A ladder of bounds on the lowest ¹A₁, ³B₂ and ¹B₂ levels of He₂H³⁺ (isosceles triangle with apex angle 75°, R = 1.25 bohr)

Two electrons move in the continuum around fixed nuclei: He(1) and He(2) are each a distance R from H, at an angle of 75°, where R = 1.25. In atomic units Ĥ = h₁ + h₂ + 1/r₁₂, with h = −∇²/2 − 2/r_He(1) − 1/r_H − 2/r_He(2). Energies omit the nuclear repulsion, 2·2/1.25 + 4/1.522 ≈ 5.828. The point group is C2v, with He(1) at (0, 0.76, −0.20), H at (0, 0, 0.79) and He(2) at (0, −0.76, −0.20). In each of the sectors ¹A₁ (totally symmetric), ³B₂ (transforming like y) and ¹B₂, the levels are E₀ ≤ E₁ ≤ …, with each multiplet counted once. Enclose E₀.

Bounds are rounded outwards (lower ones and ρ down, upper ones up). Percentage gaps come from the printed numbers.

The simplest bound unites the centres. With the hydrogen-like g_A = −∇²/2 − 5/r_A, h = (2/5)g_He(1) + (1/5)g_H + (2/5)g_He(2), so dropping the repulsion and filling each g's shells gives at least −25 for singlets (1s²) and −15.625 for triplets (1s 2s). The states of h below −0.63 are counted by the eigenvalues above 1 of its Birman–Schwinger kernel. Expanding that in 1950 Sturmians, with a bound on the rest, shows that eigenvalue number 30 is at most 0.954, so there are only 29: 12×a₁ + 7×b₂ + 7×b₁ + 3×a₂. Gaussian orbitals |i⟩ approximate those, and 3×a₁ + 2×b₂ + a₂ + 2×b₁ more allow for correlation. Bounds on their residuals prove h ≥ Σ eᵢ|i⟩⟨i| − 0.63(1 − P), where P projects on all 37. These are the main ones used below, with their radius about the centre of charge, their mean inverse distance from each kind of centre (which shows where they sit) and their e:

orbital | √⟨r²⟩ | ⟨1/r_He(1)⟩ | ⟨1/r_H⟩ | e
1a₁ | 0.942 | 1.35 | 1.00 | −4.537
1b₂ | 1.14 | 1.46 | 0.77 | −3.560
2a₁ | 1.39 | 0.80 | 1.30 | −2.568
3a₁ | 2.3 | 0.58 | 0.54 | −1.765
2b₂ | 2.3 | 0.58 | 0.58 | −1.481
3b₂ | 2.6 | 0.53 | 0.43 | −1.371

¹A₁ has 15·16/2 (a₁⊗a₁) + 9·10/2 (b₂⊗b₂) + 9·10/2 (b₁⊗b₁) + 4·5/2 (a₂⊗a₂) = 220 configurations. ³B₂ has 15·9 (a₁⊗b₂) + 9·4 (b₁⊗a₂) = 171 configurations. ¹B₂ has 15·9 (a₁⊗b₂) + 9·4 (b₁⊗a₂) = 171 configurations. Without repulsion a configuration has its bare energy, the sum of its e. A state with an electron outside P is only known to lie above −4.537 − 0.63 = −5.167, a ceiling on every bound from these orbitals. Bazley's projection restores part of the repulsion: by Cauchy–Schwarz, 1/r₁₂ is at least the operator that is (Q r₁₂ Q)⁻¹ on a set Q of configurations and 0 elsewhere, so that replacement lowers every level.

Alone in Q, a configuration is lifted by 1/⟨r₁₂⟩, which is less than its true ⟨1/r₁₂⟩, while the others stay at their bare energies. The lowest few are:

sector | configuration | bare | ⟨r₁₂⟩ | bare + 1/⟨r₁₂⟩ | ⟨1/r₁₂⟩
¹A₁ | (1a₁)² | −4.537 − 4.537 = −9.074 | 1.213 | −8.25 | 1.08
¹A₁ | (1b₂)² | −3.560 − 3.560 = −7.120 | 1.432 | −6.42 | 1.02
¹A₁ | 1a₁ 2a₁ | −4.537 − 2.568 = −7.105 | 1.425 | −6.40 | 0.920
¹A₁ | 1a₁ 3a₁ | −4.537 − 1.765 = −6.302 | 2.251 | −5.86 | 0.612
³B₂ | 1a₁ 1b₂ | −4.537 − 3.560 = −8.097 | 1.671 | −7.50 | 0.673
³B₂ | 1b₂ 2a₁ | −3.560 − 2.568 = −6.128 | 1.737 | −5.55 | 0.663
³B₂ | 1a₁ 2b₂ | −4.537 − 1.481 = −6.018 | 2.347 | −5.59 | 0.509
³B₂ | 1a₁ 3b₂ | −4.537 − 1.371 = −5.908 | 2.601 | −5.52 | 0.461
¹B₂ | 1a₁ 1b₂ | −4.537 − 3.560 = −8.097 | 1.012 | −7.11 | 1.33
¹B₂ | 1b₂ 2a₁ | −3.560 − 2.568 = −6.128 | 1.668 | −5.53 | 0.775
¹B₂ | 1a₁ 2b₂ | −4.537 − 1.481 = −6.018 | 2.327 | −5.59 | 0.563
¹B₂ | 1a₁ 3b₂ | −4.537 − 1.371 = −5.908 | 2.584 | −5.52 | 0.510

With Q made of all configurations of the lowest orbitals (28 s in all), each sector's first two levels are bounded as follows:

orbitals | size of Q in ¹A₁ | E₀ ≥ | E₁ ≥ | size of Q in ³B₂ | E₀ ≥ | E₁ ≥ | size of Q in ¹B₂ | E₀ ≥ | E₁ ≥
1 | 1 | −8.250 | −7.120 | 0 | −8.097 | −6.128 | 0 | −8.097 | −6.128
2 | 2 | −8.217 | −7.105 | 1 | −7.499 | −6.128 | 1 | −7.109 | −6.128
3 | 4 | −8.209 | −6.439 | 2 | −7.499 | −6.018 | 2 | −7.103 | −6.018
4 | 5 | −8.206 | −6.439 | 2 | −7.499 | −6.018 | 2 | −7.103 | −6.018
6 | 12 | −8.186 | −6.431 | 4 | −7.482 | −6.018 | 4 | −7.087 | −6.018
9 | 18 | −8.183 | −6.423 | 13 | −7.477 | −5.601 | 13 | −7.061 | −5.616
13 | 34 | −8.180 | −6.410 | 21 | −7.476 | −5.600 | 21 | −7.060 | −5.614
29 | 140 | −8.172 | −6.402 | 105 | −7.471 | −5.590 | 105 | −7.048 | −5.607
33 | 179 | −8.148 | −6.389 | 140 | −7.457 | −5.583 | 140 | −7.020 | −5.602
37 | 220 | −8.135 | −6.378 | 171 | −7.449 | −5.576 | 171 | −6.977 | −5.597

For a normalized ψ of K symmetrized correlated Gaussians, λ = ⟨Ĥ⟩ is an upper bound and r = (Ĥ − λ)ψ is the residual. If λ < ρ ≤ E₁, then (Ĥ − E₀)(Ĥ − ρ) ≥ 0, which gives Temple's E₀ ≥ λ − ‖r‖²/(ρ − λ). Even with half its kinetic energy, h is certified to stay above −6.6. So with T the electrons' kinetic energy and any s > 0, Ĥ + c ≥ (T + s)/2 for c = 13.2 + s/2. Dividing the product by Ĥ + c discounts the residual's short wavelengths, and gives the weighted bound E₀ ≥ λ − μ(ρ + c)/(ρ − λ) for a certified μ ≥ 2⟨r|(T + s)⁻¹|r⟩. Both norms are rounded up far enough to cover the rounding of λ.

¹A₁ has ρ = −6.378, s = 2 and c = 14.2:

K | λ | ‖r‖² | μ | Temple's bound | weighted bound | seconds
4 | −8.032 | 5.68 | 0.123 | −11.47 | −8.614 | 0.2
8 | −8.077 | 3.72 | 0.0357 | −10.27 | −8.242 | 0.5
16 | −8.0903 | 2.36 | 0.00816 | −9.47 | −8.1276 | 1
32 | −8.09286 | 1.10 | 0.00142 | −8.735 | −8.09934 | 2.2
64 | −8.093369 | 0.324 | 0.000140 | −8.283 | −8.094008 | 6.0
128 | −8.0934153 | 0.157 | 1.45×10⁻⁵ | −8.1850 | −8.0934815 | 19
256 | −8.09341985 | 0.0682 | 1.87×10⁻⁶ | −8.1332 | −8.09342838 | 71

In the last row ρ − λ = 1.71541985, so the weighted bound subtracts 1.87×10⁻⁶·7.822/1.71541985 ≤ 0.00000853.

³B₂ has ρ = −5.576, s = 2 and c = 14.2:

K | λ | ‖r‖² | μ | Temple's bound | weighted bound | seconds
4 | −7.395 | 5.69 | 0.0808 | −10.53 | −7.779 | 0.3
8 | −7.425 | 4.32 | 0.0272 | −9.77 | −7.552 | 0.5
16 | −7.4349 | 1.81 | 0.00529 | −8.409 | −7.4595 | 1.1
32 | −7.43690 | 0.796 | 0.000735 | −7.865 | −7.44031 | 2.4
64 | −7.437146 | 0.375 | 8.04×10⁻⁵ | −7.639 | −7.437519 | 6.1
128 | −7.4371722 | 0.192 | 9.95×10⁻⁶ | −7.541 | −7.4372184 | 18
256 | −7.43717526 | 0.0709 | 1.40×10⁻⁶ | −7.4753 | −7.43718175 | 67

In the last row ρ − λ = 1.86117526, so the weighted bound subtracts 1.40×10⁻⁶·8.624/1.86117526 ≤ 0.00000649.

¹B₂ has ρ = −5.597, s = 2 and c = 14.2:

K | λ | ‖r‖² | μ | Temple's bound | weighted bound | seconds
4 | −6.832 | 5.62 | 0.109 | −11.39 | −7.592 | 0.3
8 | −6.869 | 3.90 | 0.0428 | −9.94 | −7.159 | 0.5
16 | −6.8865 | 2.40 | 0.0108 | −8.75 | −6.9586 | 1.1
32 | −6.8904 | 1.09 | 0.00168 | −7.734 | −6.9016 | 2.4
64 | −6.89100 | 0.412 | 0.000189 | −7.210 | −6.89226 | 6.1
128 | −6.891072 | 0.169 | 2.26×10⁻⁵ | −7.022 | −6.891223 | 18
256 | −6.8910778 | 0.0762 | 5.56×10⁻⁶ | −6.9500 | −6.8911148 | 52

In the last row ρ − λ = 1.2940778, so the weighted bound subtracts 5.56×10⁻⁶·8.603/1.2940778 ≤ 0.0000370.

Here are the lower bounds together. In brackets is each one's gap to the best upper bound, relative to the ionization energy (the ion's ground energy, from a separate trial function, less this level's upper bound: −4.536 + 8.093 = 3.557 for ¹A₁, −4.536 + 7.437 = 2.901 for ³B₂, −4.536 + 6.891 = 2.355 for ¹B₂).

method | ¹A₁ | ³B₂ | ¹B₂
united centres | −25 (475%) | −15.625 (282%) | −25 (769%)
bare | −9.074 (28%) | −8.097 (23%) | −8.097 (51%)
Bazley, one configuration | −8.250 (4.4%) | −7.499 (2.1%) | −7.109 (9.3%)
Bazley, 37 orbitals | −8.135 (1.2%) | −7.449 (0.41%) | −6.977 (3.6%)
Temple | −8.1332 (1.1%) | −7.4753 (1.3%) | −6.9500 (2.5%)
weighted | −8.09342838 (0.00024%) | −7.43718175 (0.00022%) | −6.8911148 (0.0016%)
E₀ ∈ | [−8.09342838, −8.09341985] | [−7.43718175, −7.43717526] | [−6.8911148, −6.8910778]

³B₂ − ¹A₁ is in [0.65623810, 0.65625312], and the first row whose bound on ³B₂ proves that order is "Bazley, one configuration". ¹B₂ − ¹A₁ is in [1.20230505, 1.20235058], and the first row whose bound on ¹B₂ proves that order is "Bazley, one configuration". Adding at least 5.828 for the centres puts ¹A₁ above −2.266, at least 1.734 above separated ground-state He⁺ + He⁺ + H⁺ (−2 − 2 = −4). Adding at least 5.828 for the centres puts ³B₂ above −1.610, at least 2.390 above separated ground-state He⁺ + He⁺ + H⁺. The lowest triplet is ³B₂, as the same methods give ³A₁ ≥ −6.475, ³B₁ ≥ −6.120 and ³A₂ ≥ −5.457. The last trial functions have these means, which are not bounds (Σ runs over the electrons, and equivalent centres are averaged):

state | kinetic energy | r₁₂ | 1/r₁₂ | Σ1/r_He(1) | Σ1/r_H
¹A₁ | 3.514 | 1.40 | 0.889 | 2.633 | 1.964
³B₂ | 4.725 | 1.75 | 0.641 | 2.767 | 1.734
¹B₂ | 4.043 | 1.22 | 1.080 | 2.553 | 1.803